Temple's bound for BeH₃⁶⁺ as a piece of the triangular lattice

Nuclei 1–4, of charges 1, 4, 1, 1, are fixed in the xy plane at (0,1), (1,0), (1,2) and (2,1), with x in units of 0.4 and y in units of 0.4√3. An electron in ℝ³, at distances r₁, …, r₄ from them, has H = −½Δ − 1/r₁ − 4/r₂ − 1/r₃ − 1/r₄ in atomic units. We enclose its ground energy E from a trial function's mean ⟨H⟩ and variance σ².

Bounds are rounded outwards (lower ones down, upper ones up), and gaps come from the printed numbers. Each basis's ⟨H⟩ and Eckart's numerator are rounded up, and ρ and Eckart's denominator down.

The point group C₂v makes the sites within {1,4} equivalent. The distances, which the sums use unrounded, are
site | to 1 | to 2 | to 3 | to 4 | others' charge/distance, summed | ⟨H⟩ in its 1s orbital
1 | 0 | 0.8 | 0.8 | 0.8 | 7.50 | −5.27
2 | 0.8 | 0 | 1.39 | 0.8 | 3.22 | −11.2
3 | 0.8 | 1.39 | 0 | 0.8 | 5.39 | −4.55

The ground state has no node, so the group leaves it unchanged, and all trial functions below are invariant too. If ρ is at most the next level of that symmetry, then ⟨(H−E)(H−ρ)⟩ ≥ 0, so E ≥ ⟨H⟩ − σ²/(ρ − ⟨H⟩) once ⟨H⟩ < ρ. Birman–Schwinger with N Sturmian shells on each of the 4 sites and a bounded tail certifies these floors under the first three such levels:
N | lowest | second | third | time
2 | −12.8 | −6.66 | −4.60 | 10 ms
4 | −11.7 | −6.24 | −3.99 | 10 ms
6 | −11.5 | −6.16 | −3.90 | 30 ms
8 | −11.4 | −6.14 | −3.88 | 60 ms
12 | −11.4 | −6.12 | −3.86 | 0.7 s
15 | −11.32 | −6.116 | −3.852 | 2.2 s
So take ρ = −6.12.

As a first trial function u, add up
e^(−8rᵢ²) for i = 1,4;
2e^(−1.5r₂²) + 10e^(−8r₂²) + 7e^(−50r₂²).
With T = −½Δ and V = T − H, normalized u has ⟨T⟩ = 8.37, ⟨V⟩ = 19.47, ‖Tu‖² = 253.6, 2⟨Tu,Vu⟩ = 683.4 and ⟨V²⟩ = 617.6. So ⟨H⟩ is in [−11.11, −11.10] and σ² = ‖Hu‖² − ⟨H⟩² ≈ 253.6 − 683.4 + 617.6 − 123.3, from unrounded integrals, is at most 64.6, which gives E ≥ −11.11 − 64.6/4.98 ≥ −24.1.

Now give each site Gaussians with exponents 0.4×2.5ʲ, j = 0–31 for s, 1–10 for p, 1–6 for d and 2–4 for f, and keep their combinations of that symmetry; the interval integrals take 2.9 s. Temple uses the Ritz vector, and Lehmann's bound is Temple's maximized over the basis, which grows in j or in angular momentum, whichever gives the smaller σ². The split is the percentage of σ² within 0.03 of a site, from 0.03 to 0.3, and beyond 0.3 (uncertified).
basis | size | ⟨H⟩ | σ² ≤ | split | Temple | Lehmann | its gap/(−E)
s, j≤3 | 12 | −10.60 | 64.3 | 40/53/7 | −25.0 | −15.0 | 39%
s, j≤6 | 21 | −11.24 | 45.7 | 87/12/1 | −20.2 | −13.8 | 23%
s, j≤10 | 33 | −11.26 | 9.45 | 95/2/3 | −13.1 | −12.5 | 11%
s, j≤15 | 48 | −11.268 | 1.39 | 67/9/24 | −11.54 | −11.53 | 2.3%
s, j≤20 | 63 | −11.2689 | 0.550 | 18/23/59 | −11.376 | −11.342 | 0.65%
sp, j≤20 | 103 | −11.3006 | 0.125 | 78/7/15 | −11.325 | −11.323 | 0.20%
sp, j≤25 | 118 | −11.30060 | 0.0388 | 29/22/49 | −11.3081 | −11.3063 | 0.050%
spd, j≤25 | 160 | −11.30122 | 0.0114 | 85/4/11 | −11.3035 | −11.3033 | 0.018%
spd, j≤31 | 178 | −11.301223 | 0.00250 | 32/19/49 | −11.30171 | −11.30161 | 0.0034%
spdf, j≤31 | 202 | −11.301238 | 0.00133 | 50/13/37 | −11.30150 | −11.30147 | 0.0021%
In the last row Temple's bound is 0.00133/5.18 ≈ 0.00026 under ⟨H⟩, and beats the Sturmian floor −11.32.

Raising the top exponent from 3815 to 372529 divides σ² by 6.8 and lifts Temple's bound by 1.6, while the unrounded ⟨H⟩ moves by 9×10⁻⁵. A missing cusp costs variance in proportion to (charge × ψ)² at the site. The best ψ has |ψ| = 0.35 at {1,4}, |ψ| = 4.4 at {2} and |ψ| = 0.053 at {3}, which, counting every site, predicts shares of <1%, 100% and <1%; within 0.03 of the sites, the row s, j≤10 has <1%, 100% and <1%. In the row s, j≤3, Lehmann's vector cuts Temple's error, measured from −11.301238, 3.7-fold although only 30% of it is the wanted state; 63% is the last row's second Ritz state, at −6.11.

Leaving out some of the 202 functions moves the two unrounded bounds as follows:
left out | ⟨H⟩ rises by | Lehmann falls by
j>10 | 8.8×10⁻⁵ | 0.18
exponents up to 1 | 0.0021 | 0.0029
p | 0.0015 | 0.0036
d | 0.00048 | 0.0025
f | 1.5×10⁻⁵ | 0.00013
those on {1,4} | 0.0035 | 0.0041
those on {2} | 1.4 | 0.99
those on {3} | 3.3×10⁻⁵ | 7.9×10⁻⁵

With ρ = −6.66 from N = 2, Temple's last gap would be 0.00029 in place of 0.00026. Lehmann's method with two levels under ρ = −3.86 gives E ≥ −11.30140. Its floor for the second level of this symmetry, with the second Ritz value, puts that level in [−6.11027, −6.11003], which is [5.19096, 5.19137] above E. By Eckart's inequality, at most (⟨H⟩ − E)/(ρ − E) ≤ 0.00017/5.18 ≤ 3.3×10⁻⁵ of the last Ritz vector's squared norm lies outside the true state. Altogether −11.3014 ≤ E ≤ −11.301238.